Proving the ground-state spin of a dimer of e_g ions with three electrons as the hopping varies

The cluster has four orbitals and three electrons, with model parameters in eV:
- ions A and B: orbitals z² and x²−y² at ε = 0, with z² raised by 1; U = 5, J = 0.8
Each atom has Σ εᵢnᵢ + U Σ nᵢ↑nᵢ↓, plus Kanamori's (U − 5J/2)nᵢnⱼ − 2J Sᵢ·Sⱼ + J(c†ᵢ↑c†ᵢ↓cⱼ↓cⱼ↑ + h.c.) for each pair of its orbitals. The hopping −t Σσ (c†ᵢσ cⱼσ + h.c.) has t = 0.8 for A(z²)–B(z²); t = 0.4 for A(x²−y²)–B(x²−y²).

Let H(λ) be this Hamiltonian with every hopping multiplied by λ. E(S) is the finite model's lowest energy with three electrons and total spin S. Which spin is lowest at each point of 1 ≤ λ ≤ 2?

Lower bounds are rounded down (after a tiny safety margin that can shift even round values), intervals where the spin is proved are rounded inwards, and those that contain a crossing outwards. Percentages come from the printed intervals.

Values on a grid prove nothing in between, but each E is a minimum of functions linear in λ, and so is concave. It therefore lies above the chord through any two lower bounds, between their points, and below the straight line ⟨H(λ)⟩ of any one trial state, whose slope is that state's hopping energy per unit λ. The lower bounds below come from verified Cholesky factorizations (the numbers of multiplets are 20 for S = 1/2 and four for S = 3/2; 0.04 s in all), and the lines from the lowest state at each point, rounded upwards.

λ | E(1/2) ≥ | line above E(1/2) | E(3/2) ≥ | line above E(3/2)
1 | 2.8618 | 3.8494 − 0.9875λ | 2.7999 | 3.6001 − 0.7999λ
1.25 | 2.6046 | 3.9388 − 1.0673λ | 2.5999 | 3.6001 − 0.7999λ
1.265 | 2.5885 | 3.9442 − 1.0715λ | 2.5879 | 3.6001 − 0.7999λ
2 | 1.7373 | 4.1981 − 1.2303λ | 1.9999 | 3.6001 − 0.7999λ

The points were chosen one at a time, each near the middle of a long stretch that was still open. Using every interval's chords and the lines from its two ends, they decide this much:

point added | proved | share of the range left open
1 and 2 | S = 3/2 on (1, 1.18); S = 1/2 on (1.34, 2) | 16%
1.25 | S = 3/2 on (1, 1.262); S = 1/2 on (1.268, 2) | 0.60%
1.265 | S = 3/2 on (1, 1.2657); S = 1/2 on (1.2682, 2) | 0.25%

The quartet and the doublet cross somewhere in 1.2657 ≤ λ ≤ 1.2682. At λ = 1.265 their lines' slopes are −0.7999 and −1.0715, so raising λ favours the doublet.